Consistent marginals for the spin-½ Heisenberg orthogonal-dimer chain

Each cell n ∈ ℤ has spins aₙ, bₙ, cₙ and dₙ of length ½ (ħ = 1), and

H = Σₙ [aₙ·bₙ + aₙ·cₙ + bₙ·dₙ + cₙ·dₙ − bₙ·cₙ − dₙ·aₙ₊₁].

Bound the ground-state energy per cell, e, by requiring a cluster's density matrix to look translation invariant.

Gaps and percentages come from the printed, rounded numbers, unless stated otherwise.

On the consecutive sites a₁, b₁, c₁, d₁, a₂, b₂, c₂, d₂ (written a₁…d₂), sharing each term equally among its copies gives

K = (1/2) (a₁·b₁ + a₂·b₂ + a₁·c₁ + a₂·c₂ + b₁·d₁ + b₂·d₂ + c₁·d₁ + c₂·d₂) − (1/2) (b₁·c₁ + b₂·c₂) − d₁·a₂,

whose translates add up to H. The lowest sectors of K begin at −2.35142 for total spin 0 (14 multiplets), −1.956 for 1 (28) and −1.413 for 2 (20). The lowest is a root of 16λ⁴ + 40λ³ − 20λ² − 64λ − 9. So e ≥ −2.3515 (bounds are verified and rounded outwards). Averaged over translations, the true state has the same reduced density matrix (marginal) on a₁…d₁ and a₂…d₂, and minimizing ⟨K⟩ under that condition raises the bound to −2.3238. To see what matters, each row below requires one more operator to have the same mean on all its copies in the cluster. Each was picked for its gain and simplicity, from up to 13 tried at that step.

operator | copies' means in the previous optimal density matrix | e ≥ | part of the full gain so far | lost if only this row is dropped (from unrounded values)
aₙ·bₙ | −0.499, −0.469 | −2.3506 | 3% | 37%
aₙ·cₙ | −0.514, −0.457 | −2.3299 | 78% | 62%
(aₙ·bₙ)(cₙ·dₙ) | 0.401, 0.413 | −2.3249 | 96% | 14%
bₙ·dₙ | −0.480, −0.493 | −2.3239 | 99.6% | 4%

The multipliers of these conditions add terms that cancel between translates. Rounded, they give the certificate

K′ = −0.3 a₁·b₁ + 1.3 a₂·b₂ − 0.15 a₁·c₁ + 1.15 a₂·c₂ + 0.65 b₁·d₁ + 0.35 b₂·d₂ + 0.5 c₁·d₁ + 0.5 c₂·d₂ − 0.5 b₁·c₁ − 0.5 b₂·c₂ − d₁·a₂ − 0.6 (a₁·b₁)(c₁·d₁) + 0.6 (a₂·b₂)(c₂·d₂).

The lowest sectors of K′ begin at −2.324 for total spin 0, −2.32524 for 1 and −2.148 for 2. So e ≥ −2.3253. The last row's −2.3239 uses the multipliers before rounding, and the full −2.3238 uses all the conditions, in separate certificates.

Matrix-product states of bond dimension χ give e ≤ −1.939 (χ = 2), −2.3095 (χ = 4) and −2.3113 (χ = 8 to 32). The best product state found has −1.5000, so the correlation energy is about 0.8113. The table's three lower bounds impose no condition, equal means for the terms of H, and equal marginals. The gap from the third to −2.3113 is given relative to the correlation energy.

best cluster tried of each length | states | no condition | terms of H | marginals | gap | time
a₁…a₂ | 32 | −2.355 | −2.355 | −2.355 | 5.4% | 0.05 s
d₁…a₃ | 64 | −2.3238 | −2.3238 | −2.3238 | 1.5% | 0.03 s
a₁…c₂ | 128 | −2.3299 | −2.3238 | −2.3238 | 1.5% | 0.1 s
a₁…d₂ | 256 | −2.3515 | −2.3238 | −2.3238 | 1.5% | 0.1 s
a₁…a₃ | 512 | −2.334 | −2.3150 | −2.3145 | 0.39% | 0.2 s
d₁…a₄ | 1024 | −2.3188 | −2.3130 | −2.3127 | 0.17% | 0.3 s
a₁…c₃ | 2048 | −2.323 | −2.3130 | −2.3127 | 0.17% | 0.9 s
a₁…d₃ | 4096 | −2.334 | −2.3130 | −2.3127 | 0.17% | 4 s

Hence −2.3127 ≤ e ≤ −2.3113. The lower bound comes from the marginals on a₁…d₃, by a separate certificate that is not printed. On a₁…d₃, operators outside H close 18% of the gap left at −2.3130.

uncertified mean | optimum on 8 spins | on 12 | trial state
aₙ·bₙ | −0.486 | −0.487 | −0.488
aₙ·cₙ | −0.486 | −0.487 | −0.488
bₙ·dₙ | −0.486 | −0.487 | −0.488
cₙ·dₙ | −0.486 | −0.487 | −0.488
bₙ·cₙ | 0.250 | 0.250 | 0.250
dₙ·aₙ₊₁ | 0.130 | 0.114 | 0.111
(aₙ·bₙ)(cₙ·dₙ) | 0.404 | 0.411 | 0.413

The optimum has entropy under 0.01 bits on a₁…d₂ but 0.40 on a₁…d₁, a drop that no translation-invariant state can have. On a₁…d₃ the drop is 0.36 bits.

With coefficient g on O = bₙ·cₙ + dₙ·aₙ₊₁, equal marginals within a₁…c₃ and freshly optimized trial states with χ ≤ 16 give:

g | e ≥ | e ≤ | product state | gap | ⟨O⟩ at the optimum | in the trial state
−0.25 | −2.066977 | −2.066943 | −1.125000 | 0.0036% | 0.285 | 0.285
−0.5 | −2.14215 | −2.14191 | −1.25000 | 0.027% | 0.316 | 0.314
−1 | −2.3127 | −2.3113 | −1.5000 | 0.17% | 0.364 | 0.361
−1.5 | −2.5038 | −2.5004 | −1.7500 | 0.45% | 0.398 | 0.394
−2 | −2.7093 | −2.7036 | −2.0000 | 0.81% | 0.422 | 0.418